Raising a lower bound with batches of operators: 10 electrons in 7 orbitals of TiCl₆²⁻ with its Ti–Cl2, Ti–Cl3, Ti–Cl4, Ti–Cl5, Ti–Cl6 and Ti–Cl7 bonds stretched to 3.10 Å

TiCl₆²⁻, octahedral at the metal, with its Ti–Cl2, Ti–Cl3, Ti–Cl4, Ti–Cl5, Ti–Cl6 and Ti–Cl7 bonds stretched from 2.37 to 3.10 Å. We keep 10 electrons in 7 localized RHF/6-31G orbitals, and freeze the other 116. Filled in the mean field: 1 = σ(Ti–Cl2), 2 = σ(Ti–Cl3), 3 = σ(Ti–Cl5), 4 = σ(Ti–Cl6), 5 = σ(Ti–Cl7). Empty: 6 = dx²−y²(Ti), 7 = σ*(Cl2–Ti–Cl3).

Let a_p and b_p remove an up and a down electron from orbital p, and E_pq = a_p†a_q + b_p†b_q. Then H = Σ h_pq E_pq + ½ Σ (pq|rs) (E_pq E_rs − δ_qr E_ps) is defined by these rounded integrals, with h_pq = h_qp and (pq|rs) = (qp|rs) = (rs|pq). Any others are set to zero. That can drop small repulsion integrals. With that and the rounding, this H is only a model of the active space. Energies are in millihartree.
h11 = −1861, h22 = −1861, h33 = −1923, h44 = −1861, h55 = −1861, h66 = −2014, h77 = −2032, h12 = −87, h13 = 13, h14 = 15, h15 = 15, h16 = −1, h17 = 171, h23 = 13, h24 = 15, h25 = 15, h26 = −1, h27 = 171, h34 = 13, h35 = 13, h36 = 128, h37 = −73, h45 = −87, h46 = −148, h47 = −84, h56 = −148, h57 = −84, h67 = −15
(11|11) = 439, (11|22) = 129, (11|33) = 157, (11|44) = 157, (11|55) = 157, (11|66) = 202, (11|77) = 252, (22|22) = 439, (22|33) = 157, (22|44) = 157, (22|55) = 157, (22|66) = 202, (22|77) = 252, (33|33) = 439, (33|44) = 157, (33|55) = 157, (33|66) = 239, (33|77) = 214, (44|44) = 439, (44|55) = 129, (44|66) = 239, (44|77) = 214, (55|55) = 439, (55|66) = 239, (55|77) = 214, (66|66) = 396, (66|77) = 358, (77|77) = 396
(17|17) = 66, (27|27) = 66, (36|36) = 50, (37|37) = 17, (46|46) = 50, (47|47) = 17, (56|56) = 50, (57|57) = 17, (67|67) = 18
(11|17) = 65, (11|27) = −47, (11|36) = −23, (11|37) = 16, (11|46) = 23, (11|47) = 16, (11|56) = 23, (11|57) = 16, (22|17) = −47, (22|27) = 65, (22|36) = −23, (22|37) = 16, (22|46) = 23, (22|47) = 16, (22|56) = 23, (22|57) = 16, (33|17) = −28, (33|27) = −28, (33|36) = 56, (33|37) = −32, (33|46) = 25, (33|47) = 12, (33|56) = 25, (33|57) = 12, (33|67) = −21, (44|17) = −28, (44|27) = −28, (44|36) = −25, (44|37) = 12, (44|46) = −56, (44|47) = −32, (44|56) = 40, (44|57) = 23, (44|67) = 21, (55|17) = −28, (55|27) = −28, (55|36) = −25, (55|37) = 12, (55|46) = 40, (55|47) = 23, (55|56) = −56, (55|57) = −32, (55|67) = 21, (66|12) = 31, (66|17) = −78, (66|27) = −78, (66|34) = −13, (66|35) = −13, (66|36) = −68, (66|37) = 34, (66|45) = 31, (66|46) = 68, (66|47) = 34, (66|56) = 68, (66|57) = 34, (77|12) = 30, (77|13) = −12, (77|14) = −12, (77|15) = −12, (77|17) = −75, (77|23) = −12, (77|24) = −12, (77|25) = −12, (77|27) = −75, (77|36) = −65, (77|37) = 42, (77|45) = 31, (77|46) = 65, (77|47) = 42, (77|56) = 65, (77|57) = 42
(12|17) = −17, (12|27) = −17, (17|27) = 21, (17|36) = 22, (17|37) = −14, (17|46) = −22, (17|47) = −14, (17|56) = −22, (17|57) = −14, (27|36) = 22, (27|37) = −14, (27|46) = −22, (27|47) = −14, (27|56) = −22, (27|57) = −14, (36|37) = −27, (36|46) = −20, (36|56) = −20, (45|46) = 15, (45|56) = 15, (46|47) = 27, (46|56) = 16, (56|57) = 27

E₀ is the lowest energy of this finite-basis H for 10 electrons with total spin 0. ⟨H⟩ is linear in the moments γ_pq = ⟨E_pq⟩ and Γ(pq|rs) = ⟨E_pq E_rs⟩ − δ_qr γ_ps, the spin-free one- and two-electron reduced density matrices (RDMs). As H is real, we can take the state to be real, with γ_pq = γ_qp and Γ(pq|rs) = Γ(rs|pq) = Γ(qp|sr). Minimizing ⟨H⟩ over all values of the moments that meet a chosen set of necessary conditions is a semidefinite program, and gives a lower bound (the variational 2-RDM method, or bootstrap).

Our operators are the excitations E_pq, the triplet excitations M_pq = √6 b_p†a_q, the singlet pairs S_pq = b_q a_p + b_p a_q, the triplet pairs T_pq = √6 a_q a_p, the hole pairs S† and T†, and c_p = √2 a_p and c†. The square roots only clear fractions. Averaging a state over all directions of its spin leaves γ and Γ unchanged, so we always do so, for trial states too. Then γ and Γ determine the averages of our operators' products.

The N-representability conditions that we impose are:
- Sum rules, two for the number of electrons and one for the total spin: Σ γ_pp = 10, Σ_r Γ(pq|rr) = 9γ_pq and Σ_r Γ(pr|rq) = −3γ_pq.
- Box bounds: 0 ≤ γ_pp ≤ 2, 0 ≤ Γ(pp|qq) ≤ 4, and any other γ is within ±1 and Γ within ±2.
- ⟨A†A⟩ ≥ 0 for each single operator A above.
- The square O†O has ⟨O†O⟩ ≥ 0 for every real combination O of the operators in a chosen basis, so that their moment matrix ⟨A†B⟩ is positive semidefinite. It has a block for each type of operator, and the constant 1 counts as type E. Complete blocks give the P (S, T), Q (S†, T†) and G (E, M) conditions.

This H is small enough to diagonalize, so we do that first. To make a trial state, we take the main kets of the exact lowest state, and optimize and round their amplitudes. This trial state, which we don't normalize, gives an upper bound. In its kets, pq creates the singlet pair a_p†b_q† + a_q†b_p†, and pp creates a_p†b_p†.
ψ = 100|11 22 33 44 55⟩ − 12|11 33 44 55 77⟩ − 12|22 33 44 55 77⟩ − 9|11 22 33 44 66⟩ − 9|11 22 33 55 66⟩ − 8|11 22 33 44 57⟩ − 8|11 22 33 47 55⟩ − 8|11 22 44 55 66⟩ + 5|11 22 33 44 56⟩ + 5|11 22 33 46 55⟩ − 5|11 22 34 55 66⟩ − 5|11 22 35 44 66⟩ − 5|11 27 33 44 55⟩ − 5|17 22 33 44 55⟩ − 4|11 22 33 44 67⟩ − 4|11 22 33 55 67⟩ − 4|11 22 37 44 55⟩ + 4|11 22 44 55 67⟩ − 4|11 23 44 55 77⟩ + 4|11 27 33 44 56⟩ + 4|11 27 33 46 55⟩ − 4|11 27 36 44 55⟩ − 4|13 22 44 55 77⟩ + 4|17 22 33 44 56⟩ + 4|17 22 33 46 55⟩ − 4|17 22 36 44 55⟩ − 3|11 22 36 44 57⟩ − 3|11 22 36 47 55⟩ − 3|11 24 33 55 77⟩ − 3|11 25 33 44 77⟩ − 3|14 22 33 55 77⟩ − 3|15 22 33 44 77⟩ − 2|11 22 33 45 77⟩ + 2|11 26 33 44 55⟩ − 2|11 26 44 55 77⟩ − 2|11 27 33 44 66⟩ − 2|11 27 33 55 66⟩ − 2|11 27 44 55 66⟩ + 2|11 33 44 56 77⟩ + 2|11 33 46 55 77⟩ − 2|11 36 44 55 77⟩ − 2|16 22 44 55 77⟩ − 2|17 22 33 44 66⟩ − 2|17 22 33 55 66⟩ − 2|17 22 44 55 66⟩ + 2|22 33 44 56 77⟩ + 2|22 33 46 55 77⟩ − 2|22 36 44 55 77⟩ + |11 23 44 56 77⟩ + |11 23 46 55 77⟩ + |11 26 33 44 77⟩ + |11 26 33 55 77⟩ − |11 27 34 55 66⟩ − |11 27 35 44 66⟩ + |13 22 44 56 77⟩ + |13 22 46 55 77⟩ + |16 22 33 44 77⟩ + |16 22 33 55 77⟩ − |17 22 34 55 66⟩ − |17 22 35 44 66⟩
Its energy is U ≈ −10554.240. The orbitals hold 1.94, 1.94, 1.94, 1.94, 1.94, 0.13 and 0.17 electrons. By the gap we mean U minus the lower bound, and by a gain or loss a rise or fall of the lower bound. We also solve with complete blocks beforehand, and use that bound and E₀ to judge our progress and decide when to stop.

We start from the 149 operators that come nearest to annihilating ψ, and add 7 by a quick search that, after each solve, takes the candidate with the highest estimated gain per operator. That gives this basis:
Block E: all but the constant, E11, E22, E33, E44, E55, E61, E62, E71, E72, E73, E74 and E75
Block M: all but M61, M62, M63, M64, M65, M71, M72 and M73
Block S: S16, S17, S26, S27, S36, S37, S46, S47, S56, S57, S66, S67, S77
Block S†: all but S67†
Block T: T16, T17, T26, T27, T36, T37, T46, T47, T56, T57, T67
Block T†: all but T67†
Block c: c6, c7
Block c†: all but c6† and c7†
The bound is then −10659.9.

For a large molecule, one solve for each operator is too slow, so here we add batches of up to 6. A candidate is an operator or small group that would give its block a negative eigenvalue at the minimizer, and its square is that of the lowest eigenvector. In each round we shortlist up to 80 candidates, by cheap estimates that use ψ. Choices are made before rounding, and ties or very near ties are broken arbitrarily. Gains, losses and computed bounds follow from the rounded gaps, so a very small gain or loss shows as zero. Moments, matrix entries, weights and other diagnostics are each rounded from unrounded values, so they can disagree in the last digits, or show as zero when small. Numbers are computed in floating point unless they are called proved. Proved bounds are rounded outwards, and the windows between them come from the printed numbers. By the minimizer we mean the optimal moments, taken near their analytic centre if they aren't unique.

If a square averages to −v at the minimizer, forcing it up to zero should raise the bound by about kv²/2, where k is its stiffness. A new operator often gains more than that, since it allows other squares too. One extra solve gives the stiffness of every square: 1/k = gᵀ(∇²Φ)⁻¹g, where g is the gradient of that average with respect to the independent moments, and Φ = −μ Σ log det is the interior-point solver's barrier, summed over the blocks and scalar inequalities, at the central path's point with μ = gap/200.

Candidates can overlap, if they push the minimizer the same way. With C_ij = g_iᵀ(∇²Φ)⁻¹g_j, the overlap of two is C_ij/√(C_ii C_jj), and a batch's joint estimate is the maximum of w·v − wᵀCw/2 over weights w ≥ 0. We fill batches in several ways: by violation per operator, by estimate per operator, by whatever adds most to the joint estimate per operator, and by estimate within each of the two most promising blocks, if that gives a full batch that is new. To offset the factors √6, we divide the violations in blocks M, T and T† by 3 before comparing them. We then solve again for each batch and keep the best. The gains of single candidates and pairs are shown only for comparison, and the pairs are mostly those with the lowest and highest overlaps.

Round 1. The gap is 105.7.
The off-diagonal moments that lower the minimizer's energy most, relative to ψ, are γ36 = −0.14 (0.06 in ψ; coefficient 256 in ⟨H⟩, counting every term with this moment), Γ(17|66) = 0.24 (0.05 in ψ; coefficient −156 in ⟨H⟩) and Γ(27|66) = 0.24 (0.05 in ψ; coefficient −156 in ⟨H⟩).
The candidates in any of the batches:
add | lowest eigenvector of the enlarged matrix | eigenvalue −v | eigenvector's square in ψ | k | kv²/2 | gain
1 | 0.4 E36 − 0.4 E77 + 0.3 E17 + 0.5 + … | −0.26 | 0.22 | 490 | 17 | 16.1
E11 | 0.4 E36 − 0.4 E77 + 0.4 E27 + 0.3 E11 + … | −0.37 | 0.39 | 150 | 10 | 15.7
E22 | 0.4 E36 − 0.4 E77 + 0.4 E17 + 0.3 E22 + … | −0.37 | 0.39 | 150 | 10 | 15.7
E33 | 0.4 E36 − 0.4 E77 + 0.3 E17 + 0.3 E33 + … | −0.33 | 0.34 | 230 | 13 | 17.0
E44 | 0.4 E77 − 0.4 E36 − 0.3 E17 − 0.3 E44 + … | −0.30 | 0.33 | 220 | 10 | 14.9
E55 | 0.4 E77 − 0.4 E36 − 0.3 E17 − 0.3 E55 + … | −0.30 | 0.33 | 220 | 10 | 14.9
E71 | 0.4 E46 + 0.4 E56 − 0.4 E71 − 0.3 E17 + … | −0.20 | 0.18 | 240 | 4.8 | 9.4
E72 | 0.4 E46 + 0.4 E56 − 0.4 E72 − 0.3 E27 + … | −0.20 | 0.18 | 240 | 4.8 | 9.4
M63 | 0.8 M37 + 0.4 M63 − 0.2 M77 − 0.2 M36 + … | −0.61 | 0.66 | 29 | 5.4 | 8.3
M64 | 0.8 M47 − 0.3 M56 + 0.3 M46 − 0.2 M64 + … | −0.22 | 0.24 | 49 | 1.2 | 2.9
M65 | 0.8 M57 − 0.3 M46 + 0.3 M56 − 0.2 M65 + … | −0.22 | 0.24 | 49 | 1.2 | 2.9
M71 | 0.5 M46 + 0.5 M56 + 0.4 M36 − 0.2 M71 + … | −0.087 | 0.18 | 2.0 | <0.1 | 0.2
M72 | 0.5 M46 + 0.5 M56 + 0.4 M36 − 0.2 M72 + … | −0.087 | 0.18 | 2.0 | <0.1 | 0.2
M73 | 0.8 M36 + 0.4 M73 − 0.2 M33 + 0.1 M17 + … | −0.69 | 0.71 | 14 | 3.3 | 8.9
S33 | 0.9 S67 − 0.3 S33 − 0.2 S66 − 0.2 S37 + … | −0.32 | 0.32 | 65 | 3.3 | 2.7
S45 | 0.5 S77 + 0.4 S66 − 0.4 S17 − 0.03 S45 + … | −0.0016 | 0.10 | 110 | <0.1 | 0.0
S67† | 0.6 S33† − 0.6 S67† − 0.3 S44† − 0.3 S55† + … | −1.0 | 0.45 | 10 | 5.0 | 26.4
Some pairs of them:
one | other | overlap | gain from both
1 | E44 | 0.94 | 17.0
1 | E55 | 0.94 | 17.0
E11 | M72 | −0.04 | 16.6
E33 | S45 | −0.45 | 17.0
The batches:
filled by | candidates | sum of estimates | joint estimate | gain
most violated | S67†; E11; E22; E33; S33; E44 | 51.3 | 19 | 55.4
highest estimates | 1; E33; E11; E22; E44; E55 | 70 | 17 | 18.3
best joint estimate | 1; S67†; E71; E72; S45; M63 | 37.0 | 43 | 85.2
block M only | M63; M73; M64; M65; M71; M72 | 11.1 | 8.4 | 19.1
We keep the constant, E71, E72, M63, S45 and S67†.

The dual solution is a certificate: it writes ⟨H⟩ as the bound plus nonnegative terms, such as weighted squares. A term's slack is its value in ψ, so the slacks add up to the gap and show where the bound, or ψ, falls short. In a tight certificate, an operator's square can therefore have a large weight only if the operator nearly annihilates ψ. A certificate's split into squares isn't unique, so squares that we quote in different places can come from different splits.

Round 2. The gap is 20.51.
Slack in each block or other part of the certificate, leaving out any that rounds to zero: E 8.4, M 2.8, S 1.7, S† 5.2, T† 2.4.
Off the diagonal, the energy is lowered most by γ45 = 0.05 (−0.04 in ψ; coefficient −174 in ⟨H⟩), Γ(36|63) = −0.33 (−0.06 in ψ; coefficient 50 in ⟨H⟩), Γ(11|27) = 0.02 (−0.10 in ψ; coefficient −94 in ⟨H⟩) and Γ(17|22) = 0.02 (−0.10 in ψ; coefficient −94 in ⟨H⟩).
The candidates in any of the batches:
add | eigenvector | −v | in ψ | k | kv²/2 | gain
E44 | 0.5 E56 − 0.4 E37 + 0.2 E44 − 0.4 + … | −0.0086 | 0.019 | 2100 | 0.08 | 0.27
E61 | 0.5 E37 − 0.5 E47 − 0.5 E57 − 0.1 E61 + … | −0.027 | 0.049 | 470 | 0.17 | 0.42
E62 | 0.5 E37 − 0.5 E47 − 0.5 E57 − 0.1 E62 + … | −0.027 | 0.050 | 470 | 0.17 | 0.42
E73 | 0.5 E17 + 0.5 E27 + 0.3 E46 − 0.2 E73 + … | −0.058 | 0.045 | 470 | 0.79 | 1.70
E74, E75 | 0.5 E36 − 0.4 E17 − 0.4 E27 + 0.3 E16 + … | −0.076 | 0.044 | 320 | 0.92 | 2.34
M61 | 0.5 M37 − 0.4 M47 − 0.4 M57 − 0.05 M61 + … | −0.0086 | 0.051 | 490 | 0.02 | 0.07
M64 | 0.4 M47 + 0.4 M46 − 0.4 M67 − 0.1 M64 + … | −0.040 | 0.080 | 59 | 0.05 | 0.15
M65 | 0.4 M57 + 0.4 M56 − 0.4 M67 − 0.1 M65 + … | −0.040 | 0.080 | 59 | 0.05 | 0.15
M71 | 0.4 M47 + 0.4 M57 + 0.4 M37 + 0.2 M71 + … | −0.11 | 0.053 | 130 | 0.79 | 0.91
M71, M72 | 0.4 M37 + 0.4 M47 + 0.4 M57 − 0.3 M77 + … | −0.17 | 0.063 | 180 | 2.6 | 2.18
M72 | 0.4 M47 + 0.4 M57 + 0.4 M37 + 0.2 M72 + … | −0.11 | 0.052 | 130 | 0.79 | 0.91
M73 | 0.5 M17 + 0.5 M27 − 0.3 M46 + 0.1 M73 + … | −0.046 | 0.080 | 290 | 0.31 | 0.45
S44 | 0.5 S77 + 0.5 S66 + 0.3 S47 + 0.08 S44 + … | −0.020 | 0.088 | 1200 | 0.24 | 0.31
S55 | 0.5 S77 + 0.5 S66 + 0.3 S57 + 0.08 S55 + … | −0.020 | 0.088 | 1200 | 0.24 | 0.31
T67† | 0.4 T34† + 0.4 T35† − 0.4 T36† + 0.2 T67† + … | −0.12 | 0.067 | 180 | 1.3 | 1.72
Some pairs of them:
one | other | overlap | gain from both
E74, E75 | S55 | −0.04 | 2.70
E74, E75 | T67† | 0.47 | 3.83
M71 | M72 | −0.09 | 2.18
S44 | S55 | 0.54 | 0.66
The batches:
filled by | candidates | sum of estimates | joint estimate | gain
most violated | E73; T67†; E74, E75; M71; M72 | 4.59 | 3.2 | 6.42
highest estimates | M71, M72; T67†; E73; E74, E75 | 5.61 | 4.0 | 6.42
best joint estimate | M71, M72; T67†; S44; M73; S55 | 4.69 | 4.2 | 4.71
block M only | M71, M72; M73; M64; M65; M61 | 3.03 | 2.8 | 3.24
block E only | E73; E74, E75; E61; E62; E44 | 2.13 | 1.7 | 5.16
We keep E73, E74, E75, M71, M72 and T67†.

Round 3. The gap is 14.09.
Slack by part: E 5.5, M 2.0, S 1.4, S† 2.8, T† 2.4.
Terms with most slack, taking at most one from each block: the square of E17 + E27 − 0.89 E46 − 0.89 E56 + … with weight 33 has 3.5; the square of S66 + 0.85 S77 + 0.45 S46 + 0.45 S56 + … with weight 5.4 has 1.4.
The candidates in any of the batches:
add | eigenvector | −v | in ψ | k | kv²/2 | gain
E11, E22, E44, E55 | 0.4 E46 + 0.4 E56 − 0.3 E11 − 0.3 E22 + … | −0.043 | 0.021 | 610 | 0.56 | 1.17
E44 | 0.5 E56 + 0.3 E57 + 0.2 E44 − 0.4 + … | −0.010 | 0.017 | 2700 | 0.14 | 0.29
E55 | 0.5 E46 + 0.3 E47 + 0.2 E55 − 0.4 + … | −0.010 | 0.017 | 2700 | 0.14 | 0.29
E61 | 0.4 E47 + 0.4 E57 + 0.3 E46 + 0.08 E61 + … | −0.0071 | 0.030 | 960 | 0.02 | 0.14
E62 | 0.4 E47 + 0.4 E57 + 0.3 E46 + 0.08 E62 + … | −0.0071 | 0.030 | 960 | 0.02 | 0.14
M61 | 0.6 M37 + 0.5 M36 + 0.3 M67 − 0.04 M61 + … | −0.0058 | 0.039 | 310 | 0.01 | 0.04
M64 | 0.6 M47 + 0.4 M46 − 0.3 M67 − 0.1 M64 + … | −0.039 | 0.043 | 130 | 0.10 | 0.25
M65 | 0.6 M57 + 0.4 M56 − 0.3 M67 − 0.1 M65 + … | −0.039 | 0.043 | 130 | 0.10 | 0.25
S11 | 0.6 S77 + 0.5 S66 + 0.2 S46 + 0.06 S11 + … | −0.011 | 0.085 | 1300 | 0.08 | 0.14
S22 | 0.6 S77 + 0.5 S66 + 0.2 S46 + 0.06 S22 + … | −0.011 | 0.085 | 1300 | 0.08 | 0.14
S33 | 0.6 S66 + 0.5 S77 − 0.3 S36 + 0.06 S33 + … | −0.014 | 0.073 | 1400 | 0.14 | 0.19
S33, S44, S55 | 0.6 S66 + 0.4 S77 + 0.3 S46 + 0.3 S56 + … | −0.057 | 0.063 | 950 | 1.5 | 0.85
S34 | 0.6 S66 + 0.5 S77 − 0.3 S36 − 0.07 S34 + … | −0.0067 | 0.089 | 1400 | 0.03 | 0.08
S44, S55 | 0.6 S66 + 0.4 S77 + 0.3 S46 + 0.3 S56 + … | −0.047 | 0.075 | 850 | 0.94 | 0.68
Some pairs of them:
one | other | overlap | gain from both
E11, E22, E44, E55 | E61 | −0.21 | 1.37
E55 | S44, S55 | −0.05 | 0.94
E61 | E62 | 0.73 | 0.38
S11 | S22 | 0.75 | 0.31
The batches:
filled by | candidates | sum of estimates | joint estimate | gain
most violated | S44, S55; S33; M64; M65; S11 | 1.36 | 1.0 | 1.47
highest estimates | S33, S44, S55; E44; E55; M64 | 1.88 | 2.0 | 1.95
best joint estimate | S33, S44, S55; E44; E55; M61 | 1.79 | 2.0 | 1.76
block S only | S33, S44, S55; S11; S22; S34 | 1.69 | 1.5 | 1.14
block E only | E11, E22, E44, E55; E61; E62 | 0.60 | 0.68 | 1.64
We keep E44, E55, M64, S33, S44 and S55.

With 18 operators added, the bound is −10566.38 and the gap is 12.14. We stop here, because little is left to gain in this way.

To judge what completing one block would gain, we can add up kv²/2 over the negative eigenvectors that it would have at the last minimizer:
block | lowest eigenvalue | Σ kv²/2 | gain
E | −0.021 | 0.21 | 0.55
M | −0.038 | 0.21 | 0.56
S | −0.066 | 0.51 | 0.78
T | 0.072 | 0 | 0.00
Completing every block, which gives all of P, Q and G, would leave a gap of 10.39. Adding the T1 and T2 conditions as well, ⟨O†O + OO†⟩ ≥ 0 for every cubic O, would leave 4.35.

The sum-of-squares certificate for the conditions that we chose, rounded to rational numbers and verified in exact arithmetic, proves E₀ ≥ −10566.39. These are some of its main squares:
weight | operator | slack
92 | S55† − 0.52 S56† − 0.36 S57† + 0.13 S67† + … | 0.3
89 | S44† − 0.52 S46† − 0.37 S47† + 0.12 S67† + … | 0.2
86 | S11† + 0.61 S17† − 0.17 S12† + 0.11 S77† + … | 0.1
86 | S22† + 0.61 S27† − 0.17 S12† + 0.11 S77† + … | 0.2
50 | E17 + E27 − 0.58 E66 − 0.55 E77 + … | 2.8
30 | E46 + 0.83 E56 − 0.66 E36 − 1.44 + … | 1.5
Since S55† puts an electron into the nearly full σ(Ti–Cl7), it nearly annihilates ψ, and its square averages to only 0.044 there.
Since S44† puts an electron into the nearly full σ(Ti–Cl6), it nearly annihilates ψ, and its square averages to only 0.044 there.
To see why S11† and S77† go together, note that S11†|22 33 44 55 77⟩ = S77†|11 22 33 44 55⟩. These kets have amplitudes −12 and 100 in ψ, so they cancel in S11† + 0.12 S77†. Its square averages to 0.013 in ψ, against 0.056 for S11† alone.

With the trial state, we have proved −10566.39 ≤ E₀ ≤ −10554.24, a window of 12.15. Our earlier diagonalization gave E₀ ≈ −10557.51, so the lower bound is off by 8.88 and the upper by 3.27.